Bounds on the magnetization curve of the mixed-spin (1/2, 1) Heisenberg antiferromagnet on a modulated honeycomb lattice, J = (1/3, 1, 1/4)

Spins 1/2 (A sites) and 1 (B sites) sit on an infinite honeycomb lattice with a periodic pattern of couplings. Its 2D cell has eight sites (A1 to A6, B1, B2), and B1(−1,1) is B1 shifted by (−1,1) cells. Each cell's twelve bonds form three symmetry classes:
class 1, J₁ = 1/3: A1–A3, A2–A4, A5–A6 (making dimers)
class 2, J₂ = 1: A1–A2, A3–A6, A4–A5 (making dimers)
class 3, J₃ = 1/4: A1–B2, A2–B1, A3–B1(−1,1), A4–B2(0,−1), A5–B1(−1,0), A6–B2(−1,0) (making three-arm stars)
H = Σ J Sᵢ·Sⱼ − h Σ Sᶻᵢ counts each bond once, with ħ = 1. Bound the ground-state energy per site e at every h ≥ 0, and the field h* at which all spins become polarized.

Decimal bounds and ranges are rounded outwards (lower ends down, upper ends up). Gaps and the trial energy's size come from the rounded bounds.

Let c₁, c₂, c₃ be the mean of ⟨S·S⟩ over each class, and m that of ⟨Sᶻ⟩, which by site letter is m = (3/4)m(A) + (1/4)m(B). Then e = (1/8)c₁ + (3/8)c₂ + (3/16)c₃ − hm. A piece with total spin T has Tᶻ ≤ T, so any rising line under its levels, plotted against T, is an operator inequality in Tᶻ. Averaged over the piece's symmetry copies, it holds for these means in any state. S₁, S₂, … are a piece's spins as listed, and a sum of spins shares its letter with its quantum number.

The bond A1–A3 has levels −3/4, 1/4 at T = 0, 1, so c₁ ≥ max[−3/4, 2m(A) − 3/4].
The bond A1–A2 likewise gives c₂ ≥ max[−3/4, 2m(A) − 3/4].
The bond A1–B2 has levels −1, 1/2 at T = 1/2, 3/2, so c₃ ≥ max[−1, (3/2)m(A) + (3/2)m(B) − 7/4].
(a) On the three-arm star {A1, A2, A3, B2}, K = S₂+S₃+S₄ and T = S₁+K give S₁·K = (1/2)T(T+1) − (1/2)K(K+1) − 3/8. Its lowest level for each T is −1, −3/2, 1 at T = 1/2, 3/2, 5/2, and Tᶻ averages to 3m(A) + m(B). So
  c₁ + c₂ + c₃ ≥ max[−3/2, (15/2)m(A) + (5/2)m(B) − 21/4].
(b) On the two-arm star {A1, A2, A3}, K = S₂+S₃ and T = S₁+K give S₁·K = (1/2)T(T+1) − (1/2)K(K+1) − 3/8. Its lowest level for each T is −1, 1/2 at T = 1/2, 3/2, and Tᶻ averages to 3m(A). So
  c₁ + c₂ ≥ max[−1, (9/2)m(A) − 7/4].
(c) On the two-arm star {A1, A2, B2}, K = S₂+S₃ and T = S₁+K give S₁·K = (1/2)T(T+1) − (1/2)K(K+1) − 3/8. Its lowest level for each T is −3/4, −5/4, 3/4 at T = 0, 1, 2, and Tᶻ averages to 2m(A) + m(B). So
  c₂ + c₃ ≥ max[−5/4, 4m(A) + 2m(B) − 13/4].

Minimizing e under these, with c₁ ≤ 1/4, c₂ ≤ 1/4, c₃ ≤ 1/2, |m(A)| ≤ 1/2 and |m(B)| ≤ 1, gives a broken line:
h | optimal c₁, c₂, c₃ | optimal m(A), m(B) | e ≥
0 to 1 | −1/4, −3/4, −1/2 | 0, 5/6 | −13/32 − (5/24)h
1 to 9/8 | −1/2, −1/2, −1/2 | 1/8, 17/24 | −11/32 − (13/48)h
9/8 to 41/24 | −1/2, −1/2, −1/16 | 1/8, 1 | −67/256 − (11/32)h
above 41/24 | 1/4, 1/4, 1/2 | 1/2, 1 | 7/32 − (5/8)h
As e is concave in h, and its slope is at least −5/8, only the corners need proof, each by a positive combination of the inequalities:
  h = 0: e = (3/16)c₂ + (1/8)(c₁ + c₂ + c₃) + (1/16)(c₂ + c₃) ≥ −9/64 − 3/16 − 5/64 = −13/32
  h = 1: e = (1/4)(c₂ − 2m(A)) + (1/12)(2c₃ − 3m(A) − 3m(B)) + (1/48)(c₁ + c₂ + c₃) + (5/48)(c₁ + c₂) ≥ −3/16 − 7/24 − 1/32 − 5/48 = −59/96
  h = 9/8: e = (1/64)(c₁ − 2m(A)) + (17/64)(c₂ − 2m(A)) + (3/32)(2c₃ − 3m(A) − 3m(B)) + (7/64)(c₁ + c₂) ≥ −3/256 − 51/256 − 21/64 − 7/64 = −83/128
  h = 41/24: e = (7/48)(−m(B)) + (1/8)(c₁ − 2m(A)) + (3/8)(c₂ − 2m(A)) + (3/32)(2c₃ − 3m(A) − 3m(B)) ≥ −7/48 − 3/32 − 9/32 − 21/64 = −163/192

Trial states give upper bounds. In the cone state the spins have azimuth 0° at A1, 180° at A2, 180° at A3, 0° at A4, 180° at A5, 0° at A6, 0° at B1, 180° at B2 in every cell, and one polar angle θ. So e ≤ −(7/32) sin²θ + (7/32) cos²θ − (5/8)h cos θ, which is least at cos θ = (5/7)h, up to 1.
State 1 has each class-2 bond at its lowest level with T = Tᶻ = 0, and the other spins up: c₁ = 0, c₂ = −3/4, c₃ = 0 and m = 1/4, so e ≤ −9/32 − (1/4)h.
State 2 has all spins up: c₁ = 1/4, c₂ = 1/4, c₃ = 1/2 and m = 5/8, so e ≤ 7/32 − (5/8)h.

The pieces are added one at a time below. Gaps are relative to 0.281, the size of the trial energy at h = 0. The last column is what the inequalities allow once e is at most the trial energy, before that is rounded.
h | e ≥ from bonds | with (a) | with (b) | with (c) | e ≤ | gap | m over its saturated value
0 | −0.563 | −0.438 | −0.438 | −0.407 | −0.281 (state 1) | 45% | ≤ 0.53
0.25 | −0.594 | −0.469 | −0.469 | −0.459 | −0.343 (state 1) | 41% | ≤ 0.56
0.5 | −0.625 | −0.516 | −0.511 | −0.511 | −0.406 (state 1) | 37% | ≤ 0.59
0.75 | −0.657 | −0.579 | −0.563 | −0.563 | −0.468 (state 1) | 34% | 0.13 to 0.64
1 | −0.688 | −0.648 | −0.615 | −0.615 | −0.531 (state 1) | 30% | 0.20 to 0.72
1.25 | −0.735 | −0.719 | −0.692 | −0.692 | −0.593 (state 1) | 35% | 0.24 to 0.90
1.5 | −0.797 | −0.790 | −0.778 | −0.778 | −0.718 (state 2) | 21% | 0.33 to 1.00

Above h = 41/24 the lower bound equals the polarized state's energy, so h* ≤ 41/24. The cone is lower than that state up to h = 7/5. Small tilts εu, with u = −3, 3, 3, −3, 3, −3, −1, 1 on A1, A2, A3, A4, A5, A6, B1, B2, do better. As Σ(uᵢ − uⱼ)² is 108, 108 and 96 by class, they change a cell's energy by ε²/2 times hΣSᵢuᵢ² − ΣJSᵢSⱼ(uᵢ − uⱼ)² = 29h − 48, which is negative for h < 48/29. So 1.655 ≤ h* ≤ 1.709.